Slicing a valley into transverse oscillators

A particle in two dimensions has H = −∇² + V with V = (4x² + 2)²(y − x²/4)² (ħ²/2m = 1). E₀ is its lowest energy. Bound E₀ from below by solving for y at fixed x, and from above by a trial state.

Bounds are rounded outwards (lower ones down, upper ones up). Gaps and percentages come from the rounded numbers as printed.

At fixed x the y oscillator has energy at least 4x² + 2. So E₀ is at least the lowest level of a particle on the line, for which now V = 4x² + 2. That confines, though the valley's floor is flat. Its ground state is even, so work on x > 0. For real W(x), integrating ‖ψ′ + Wψ‖² by parts gives H = A†A + U, with A = d/dx + W and U = V + W′ − W² (W(0) = 0 leaves no boundary term). As A†A ≥ 0, E₀ ≥ inf U, and a number lies under U if the difference can be written with no negative term.

With W = ax, U = (4 − a²)x² + a + 2, and inf U is largest near a = 2.00. For W = 2x,
  W′ = 2 and W² = 4x²
  U = 4
so E₀ ≥ 4.

Upper bound, in the plane. Under ψ², let x and y − κx²/4 be independent Gaussians with variances α and β, and means 0. The Gaussian has ⟨H⟩ = 1/(4α) + 1/(4β) + ακ²/(16β) + β(48α² + 16α + 4) + (1 − κ)²(105α⁴ + 15α³ + 3α²/4), and α = 3/16, β = 3/16 and κ = 3/4 give E₀ ≤ 4/3 + 4/3 + 9/256 + 417/256 + 16713/1048576 < 4.35.

So 4.00 ≤ E₀ ≤ 4.35, a gap of 8.4% of the zero-point energy. Numerically (uncertified) E₀ ≈ 4.161. On the same scale the lower bound misses it by 3.9%, and the upper by 4.5%. The problem on the line has its level near 4.000, so slicing causes 100% of the best lower bound's miss.